Ground-state bootstrap of three planar rotors with gear-like coupling

The angles φⱼ have period 2π, and nⱼ = −i ∂/∂φⱼ has no cut-off. H = n₁² + n₂² + n₃² + V, with
  V = cos φ₁ + cos φ₂ + cos φ₃ − cos(φ₁ + φ₂) − cos(φ₂ + φ₃).
Bound the ground energy E₀ on both sides.

Bounds, including derived ones, are rounded outwards (lower ones down, upper ones up). Gaps and growth factors come from the printed numbers.

The ground state is invariant under (φ₁, φ₂, φ₃) → (−φ₁, −φ₂, −φ₃) and (φ₁, φ₃) → (φ₃, φ₁). For an angle θ, write i[H, θ] = 2κm with [θ, m] = i, and V′ = i[m, V]. The stationarity of m sin tθ is the recursion 2κt⟨m cos tθ m⟩ = ⟨V′ sin tθ⟩ − ½κt³⟨cos tθ⟩. For instance, at t = 1:
  θ = φ₁ + φ₂: κ = 2, m = 0.5n₁ + 0.5n₂, V′ = −0.5 sin φ₁ − 0.5 sin φ₂ + sin(φ₁ + φ₂) + 0.5 sin(φ₂ + φ₃)
    ⟨m cos θ m⟩ = (2 − ⟨cos φ₁⟩ − ⟨cos φ₂⟩ − 4⟨cos(φ₁ + φ₂)⟩ + ⟨cos(φ₁ − φ₃)⟩ + ⟨cos(2φ₁ + φ₂)⟩ + ⟨cos(φ₁ + 2φ₂)⟩ − 2⟨cos(2φ₁ + 2φ₂)⟩ − ⟨cos(φ₁ + 2φ₂ + φ₃)⟩)/16
  θ = φ₁: κ = 1, m = n₁, V′ = −sin φ₁ + sin(φ₁ + φ₂)
    ⟨m cos θ m⟩ = −0.25 − 0.25⟨cos φ₁⟩ + 0.25⟨cos φ₂⟩ + 0.25⟨cos 2φ₁⟩ − 0.25⟨cos(2φ₁ + φ₂)⟩
  θ = φ₂: κ = 1, m = n₂, V′ = −sin φ₂ + sin(φ₁ + φ₂) + sin(φ₂ + φ₃)
    ⟨m cos θ m⟩ = −0.25 + 0.25⟨cos φ₁⟩ − 0.25⟨cos φ₂⟩ + 0.25⟨cos φ₃⟩ + 0.25⟨cos 2φ₂⟩ − 0.25⟨cos(φ₁ + 2φ₂)⟩ − 0.25⟨cos(2φ₂ + φ₃)⟩

For a real periodic F, H is the local energy ε = (H exp F)/exp F plus a positive form in the operators ∂ⱼ − ∂ⱼF. Take
  F = −0.6 cos φ₁ − 0.6 cos φ₂ − 0.6 cos φ₃ + 0.2 cos(φ₁ + φ₂) + 0.2 cos(φ₂ + φ₃)
  ∂₁F = 0.6 sin φ₁ − 0.2 sin(φ₁ + φ₂)
  ∂₂F = 0.6 sin φ₂ − 0.2 sin(φ₁ + φ₂) − 0.2 sin(φ₂ + φ₃)
  ∂₃F = 0.6 sin φ₃ − 0.2 sin(φ₂ + φ₃)
  ε = −0.62 + 0.52 cos φ₁ + 0.64 cos φ₂ + 0.52 cos φ₃ + 0.18 cos 2φ₁ − 0.6 cos(φ₁ + φ₂) − 0.04 cos(φ₁ − φ₃) + 0.18 cos 2φ₂ − 0.6 cos(φ₂ + φ₃) + 0.18 cos 2φ₃ − 0.12 cos(2φ₁ + φ₂) − 0.12 cos(φ₁ + 2φ₂) − 0.12 cos(2φ₂ + φ₃) − 0.12 cos(φ₂ + 2φ₃) + 0.04 cos(2φ₁ + 2φ₂) + 0.04 cos(φ₁ + 2φ₂ + φ₃) + 0.04 cos(2φ₂ + 2φ₃)
A sum of squares proves ε ≥ −2.62, so E₀ ≥ −2.62.

At level L, an operator O combines products of up to L of V's exponentials, and of up to L − 1 with one nⱼ. Every state has ⟨O†O⟩ ≥ 0, and the ground state is stationary and has ⟨O†[H, O]⟩ ≥ 0 too. The least and greatest ⟨H⟩ that they allow bound E₀, by exactly checked semidefinite duals. The gap is from the lower bound to the best trial energy, relative to the energy gained from V, −E₀ ≈ 2.17.

L | operators | lower, from ⟨O†O⟩ alone | lower | upper | gap | seconds
1 | 14 | −2.51 | −2.43 | none | 0.12 | 0.1
2 | 78 | −2.202 | −2.1726 | −1.32 | 0.0024 | 4

Trial states give E₀ ≤ −2.096 (a product state) and E₀ ≤ −2.1673 (all |nⱼ| ≤ 9). With constraints left out at level 2:

restriction | lower | distance from the best trial energy grows by
no exponential multiplies an nⱼ | −2.239 | ×14
only multiples of one term's angle | −2.1772 | ×1.9
⟨O†[H, O]⟩ ≥ 0 only at level 1, stationarity kept | −2.200 | ×6.2
no product of two exponentials | −2.209 | ×7.9
no new operator uses φ₂ | −2.184 | ×3.2

The constraints bound other means too. The last two columns are uncertified.

mean of | certified at level 2, with ⟨H⟩ ≤ the trial energy | an optimum of ⟨O†O⟩ ≥ 0 at level 1 | product state
cos(φ₁ + φ₂) | [0.605, 0.623] | 0.63 | 0.56
cos φ₁ | [−0.724, −0.704] | −0.72 | −0.73
cos φ₂ | [−0.757, −0.741] | −0.75 | −0.77
n₁² | [0.367, 0.400] | 0.29 | 0.38
n₁n₂ | [0.0820, 0.0906] | 0.069 | 0 within 10⁻⁴

O = sin φ₁ − sin φ₂ + sin φ₃ has zero mean, ⟨O[H, O]⟩ ≤ 1.941 and ⟨O²⟩ ≥ 1.378, so E₁ − E₀ ≤ 1.409 (diagonalization gives 1.238). Second-order perturbation theory gives −2.000, which is provably too high. The harmonic approximation min V + ½Σω, with min V ≈ −5 and ω ≈ 1.41, 2, 2.83, gives −1.88, which is provably too high.